Frustrating spins 3/2 on a ring of 7 with second-neighbour bonds

All 7 sites have spin s = 3/2. H = Σ J Sᵢ·Sⱼ over 14 bonds:
J = 3 on 1–3, 1–6, 2–4, 5–7
J = 2 on 2–3, 6–7
J = x on 1–2, 1–7, 2–7, 3–4, 3–5, 4–5, 4–6, 5–6
As x rises from 0, bound the first point x* at which the ground state's total spin changes.

Bounds are rounded outwards (lower ones down, upper ones up), and the intercepts and slopes of the states' lines are rounded up. Percentages come from the printed bounds.

Write H = A + xB. For x ≤ 0, Lieb–Mattis applies to the sublattices {1,2,7} and {3,4,5,6}, of spins 3×3/2 = 9/2 and 4×3/2 = 6, so S = 3/2. Let E be the lowest energy with S = 3/2, and F that of the other 10 sectors. Certified diagonalization (0.2 s) gives, at x = 0:
S | multiplets | energy ≥ | slope ⟨B⟩ ≤
1/2 | 210 | −45.218 | 5.143
3/2 | 364 | −47.015 | 12.934
5/2 | 426 | −43.109 | 14.055
7/2 | 400 | −37.961 | 14.468
9/2 | 315 | −31.482 | 14.989
The 6 sectors left out have energy ≥ −23.694.

Split B into solvable pieces, with S(…) summing spins:
  0.5 S(3,6)·S(4,5) ≥ −0.5×3×(3 + 1) = −6
  0.5 S(1,2,7)² ≥ 0.5×(1/2)×(3/2) = 0.375
  0.25 S(3,4,5)² ≥ 0.25×(1/2)×(3/2) = 0.1875; likewise S(4,5,6)²
Pairs in several pieces get their full J: 2×0.5 = 1 on 3–4, 3–5, 4–5 (and pairs equivalent by symmetry). Subtract the squares' s(s+1) terms, 3×3.75 = 11.25. So B ≥ −6 + 0.375 + 2×0.1875 − 11.25 = −16.5. By Weyl, F ≥ −45.218 − 16.5x while E's state at x = 0 gives E ≤ −47.014 + 12.934x, so x* ≥ 1.796/29.434 ≥ 0.0610.

E and F are concave, so they lie above their chords and below their states' lines ⟨A⟩ + x⟨B⟩. The spin holds while one of E's lines is under F's chords, and has changed once one of F's lines is under E's chords. A coarse scan first finds the spin changed at x = 1, so start there.
x = 1: E ≥ −45.014 with line −38.519 − 6.494x, and F ≥ −47.145 (S = 1/2) with line −39.73 − 7.413x.
  −47.014 + 12.934x minus F's chord is −1.796 at 0 and 13.065 at 1, so x* ≥ 1×1.796/14.861 ≥ 0.12.
  −39.73 − 7.413x minus E's chord is 7.285 at 0 and −2.129 at 1, so x* ≤ 1×7.285/9.414 ≤ 0.78.
x = 0.5: E ≥ −43.127 with line −43.477 + 0.702x, and F ≥ −44.489 (S = 1/2) with line −43.247 − 2.482x.
  −47.014 + 12.934x minus F's chord is −1.796 at 0 and 3.942 at 0.5, so x* ≥ 0.5×1.796/5.738 ≥ 0.15.
  −43.247 − 2.482x minus E's chord is 3.768 at 0 and −1.361 at 0.5, so x* ≤ 0.5×3.768/5.129 ≤ 0.37.
x = 0.3: E ≥ −43.886 with line −45.973 + 6.958x, and F ≥ −44.304 (S = 1/2) with line −44.514 + 0.704x.
  −45.973 + 6.958x minus F's chord is −0.755 at 0 and 0.4184 at 0.3, so x* ≥ 0.3×0.755/1.1734 ≥ 0.193.
  −44.514 + 0.704x minus E's chord is 2.501 at 0 and −0.4168 at 0.3, so x* ≤ 0.3×2.501/2.9178 ≤ 0.258.
x = 0.23: E ≥ −44.443 with line −46.488 + 8.896x, and F ≥ −44.394 (S = 1/2) with line −44.82 + 1.855x.
  [0, 0.23] is safe: at worst, at 0.23, −44.441 < −44.394.
  −46.488 + 8.896x minus F's chord is −0.04792 at 0.23 and 0.4848 at 0.3, so x* ≥ 0.23 + 0.07×0.04792/0.53272 ≥ 0.2362.
  −44.82 + 1.855x minus E's chord is 0.04965 at 0.23 and −0.3775 at 0.3, so x* ≤ 0.23 + 0.07×0.04965/0.42715 ≤ 0.2382.
x = 0.239: E ≥ −44.3636 with line −46.4346 + 8.6658x, and F ≥ −44.3775 (S = 1/2) with line −44.7857 + 1.7086x.
  −46.4346 + 8.6658x minus F's chord is −0.047466 at 0.23 and 0.0140262 at 0.239, so x* ≥ 0.23 + 0.009×0.047466/0.0614922 ≥ 0.2369.
  −44.7857 + 1.7086x minus E's chord is 0.050278 at 0.23 and −0.0137446 at 0.239, so x* ≤ 0.23 + 0.009×0.050278/0.0640226 ≤ 0.2371.

So 0.2369 ≤ x* ≤ 0.2371. The width is 0.084% of the lower end, and Weyl's bound reached 26% of that end. To first order in x, S = 1/2 would cross at (−45.218 + 47.015)/(12.934 − 5.143) ≈ 0.231. Classical spins start to cant near 0.145. Further diagonalization finds a ground state with S = 1/2 at x = 0.238, 1, 2, 3, 4, 6, 10 and 20.